A sum of squares for a Heisenberg magnet on a wheel with five spokes

Site i has spin sᵢ and spin vector Sᵢ (ħ = 1). Enclose the lowest eigenvalue E₀ of
  (a) H = S₁·S₂ + S₁·S₅ + 2S₁·S₆ + S₂·S₃ + 2S₂·S₆ + S₃·S₄ + 2S₃·S₆ + S₄·S₅ + 2S₄·S₆ + 2S₅·S₆, with all spins 1/2
  (b) H = S₁·S₂ + S₁·S₅ + S₁·S₆ + S₂·S₃ + S₂·S₆ + S₃·S₄ + S₃·S₆ + S₄·S₅ + S₄·S₆ + S₅·S₆, with all spins 1/2

Bounds are rounded outwards (lower ones down, upper ones up). Percentages come from the rounded numbers as printed.

(a) The aim is to write the energy as a constant plus squares A†A, whose means cannot be negative. Write [i j] for 4Sᵢ·Sⱼ. For spins ½, [i j]² = 3 − 2[i j] and [i j][j k] + [j k][i j] = 2[i k]. H is unchanged by the site permutations (1 2 3 4 5) and (1 2)(3 5). Average the ground state over the group that these generate, and write ≃ between operators that then have equal means. Let K = 4H ≃ 5[1 2] + 10[1 6], and take
  A₁ = 3 − 2[2 4] − 2[2 5] + [4 5]
    A₁² = 36 − 24[2 4] − 24[2 5] + 12[4 5] ≃ 36 − 48[1 3] + 12[1 2]
  A₂ = 7 + 2[1 6] + 2[2 6] + 2[3 6] + 2[4 6] + 2[5 6]
    A₂² = 109 + 20[1 6] + 20[2 6] + 20[3 6] + 20[4 6] + 20[5 6] + 8[1 2] + 8[1 3] + 8[1 4] + 8[1 5] + 8[2 3] + 8[2 4] + 8[2 5] + 8[3 4] + 8[3 5] + 8[4 5] ≃ 109 + 100[1 6] + 40[1 2] + 40[1 3]
Let W = 5A₁² + 6A₂², and compare it with the energy term by term:
operator | coefficient in W | in 60K
[1 2] | 5·12 + 6·40 = 300 | 300
[1 6] | 6·100 = 600 | 600
[1 3] | 5·(−48) + 6·40 = 0 | 0
1 | 5·36 + 6·109 = 834 | 0
So 60K ≃ W − 834. As ⟨W⟩ ≥ 0, 4E₀ ≥ −139/10 = −13.9.

For an upper bound, take −2a + 3b − c, where a = (1,2)(3,4)(5,6), b = (1,2)(3,6)(4,5), c = (1,4)(2,6)(3,5) are products of singlets (↑↓ − ↓↑)/√2. Between two of them, Sᵢ·Sⱼ is −3/4 or 3/4 times the overlap if their bonds link i to j in an odd or even number of steps, and otherwise 0. So
  ⟨a|H|a⟩ = (3/4)(−1 − 1 − 2) = −3
  ⟨a|b⟩ = −1/2, ⟨a|H|b⟩ = (−3/8)(−1 − 1 − 2 − 1 + 2 − 2) = 15/8
  ⟨a|c⟩ = 1/4, ⟨a|H|c⟩ = (3/16)(−1 − 1 + 2 − 1 − 2 − 1 + 2 + 1 − 2 − 2) = −15/16
  ⟨b|H|b⟩ = (3/4)(−1 − 2 − 1) = −3
  ⟨b|c⟩ = 1/4, ⟨b|H|c⟩ = (3/16)(−1 + 1 + 2 + 1 − 2 + 1 − 2 − 1 − 2 + 2) = −3/16
  ⟨c|H|c⟩ = (3/4)(−2) = −3/2
and ⟨H⟩ = [4·(−3) − 12·(15/8) + 4·(−15/16) + 9·(−3) − 6·(−3/16) − 3/2]/[4 − 12·(−1/2) + 4·(1/4) + 9 − 6·(1/4) + 1] = −175/52 ≤ −3.3653.

Hence −3.475 ≤ E₀ ≤ −3.3653, a gap of 3.3% of the trial energy's depth below the spectrum's mean (at 0). Numerically (uncertified) E₀ ≈ −3.3680, so the lower bound has 98% of the slack.

(b) Average as before. Let K = 4H ≃ 5[1 2] + 5[1 6], and take
  A₁ = 7 + 2[1 6] + 2[2 6] + 2[3 6] + 2[4 6] + 2[5 6]
    A₁² = 109 + 20[1 6] + 20[2 6] + 20[3 6] + 20[4 6] + 20[5 6] + 8[1 2] + 8[1 3] + 8[1 4] + 8[1 5] + 8[2 3] + 8[2 4] + 8[2 5] + 8[3 4] + 8[3 5] + 8[4 5] ≃ 109 + 100[1 6] + 40[1 2] + 40[1 3]
  A₂ = [1 2] + 3[1 4] + [2 3] + 5[2 4] + 6[2 5] + 2[2 6]
    A₂² = 228 + 28[1 2] − 44[2 4] + 2[1 3] − 8[1 4] + 12[1 5] + 4[1 6] + 6[1 4][2 3] + 36[1 4][2 5] + 12[1 4][2 6] − 2[2 3] + 10[3 4] + 12[3 5] + 4[3 6] + 60[4 5] + 20[4 6] − 72[2 5] + 24[5 6] − 8[2 6] ≃ 228 + 108[1 2] − 110[1 3] + 44[1 6] + 6[1 4][2 3] + 36[1 3][2 4] + 12[1 4][2 6]
  A₃ = 8 + [1 3] + 2[1 4] − 2[2 5] + 2[3 4] + 3[4 5] + 2[4 6]
    A₃² = 142 + 22[1 3] + 28[1 4] − 40[2 5] + 28[3 4] + 30[4 5] + 24[4 6] − 4[1 3][2 5] + 6[1 3][4 5] + 4[1 3][4 6] − 8[1 4][2 5] + 12[1 5] + 8[1 6] − 8[2 5][3 4] − 12[2 4] − 8[2 5][4 6] + 12[3 5] + 8[3 6] + 12[5 6] ≃ 142 + 10[1 3] + 70[1 2] + 52[1 6] − 12[1 3][2 4] − 2[1 4][2 3] − 4[1 4][2 6]
Let W = 2A₁² + A₂² + 3A₃²:
operator | in W | in 80K
[1 2] | 2·40 + 108 + 3·70 = 398 | 400
[1 6] | 2·100 + 44 + 3·52 = 400 | 400
[1 3] | 2·40 − 110 + 3·10 = 0 | 0
[1 4][2 3] | 6 + 3·(−2) = 0 | 0
[1 3][2 4] | 36 + 3·(−12) = 0 | 0
[1 4][2 6] | 12 + 3·(−4) = 0 | 0
1 | 2·109 + 228 + 3·142 = 872 | 0
So 80K ≃ W − 872 + 2[1 2]. As ⟨W⟩ ≥ 0 and each bracket is −3 or 1, 4E₀ ≥ (−872 − 6)/80 = −10.975.

For an upper bound, take −2a + 3b − c, where a = (1,2)(3,4)(5,6), b = (1,2)(3,6)(4,5), c = (1,4)(2,6)(3,5). So
  ⟨a|H|a⟩ = (3/4)(−1 − 1 − 1) = −9/4
  ⟨a|b⟩ = −1/2, ⟨a|H|b⟩ = (−3/8)(−1 − 1 − 1 − 1 + 1 − 1) = 3/2
  ⟨a|c⟩ = 1/4, ⟨a|H|c⟩ = (3/16)(−1 − 1 + 1 − 1 − 1 − 1 + 1 + 1 − 1 − 1) = −3/4
  ⟨b|H|b⟩ = (3/4)(−1 − 1 − 1) = −9/4
  ⟨b|c⟩ = 1/4, ⟨b|H|c⟩ = (3/16)(−1 + 1 + 1 + 1 − 1 + 1 − 1 − 1 − 1 + 1) = 0
  ⟨c|H|c⟩ = (3/4)(−1) = −3/4
and ⟨H⟩ = [4·(−9/4) − 12·(3/2) + 4·(−3/4) + 9·(−9/4) − 3/4]/[4 − 12·(−1/2) + 4·(1/4) + 9 − 6·(1/4) + 1] = −34/13 ≤ −2.6153.

Hence −2.7438 ≤ E₀ ≤ −2.6153, a gap of 4.9% of the trial energy's depth below the spectrum's mean (at 0). Numerically E₀ ≈ −2.6180, so the lower bound has 98% of the slack.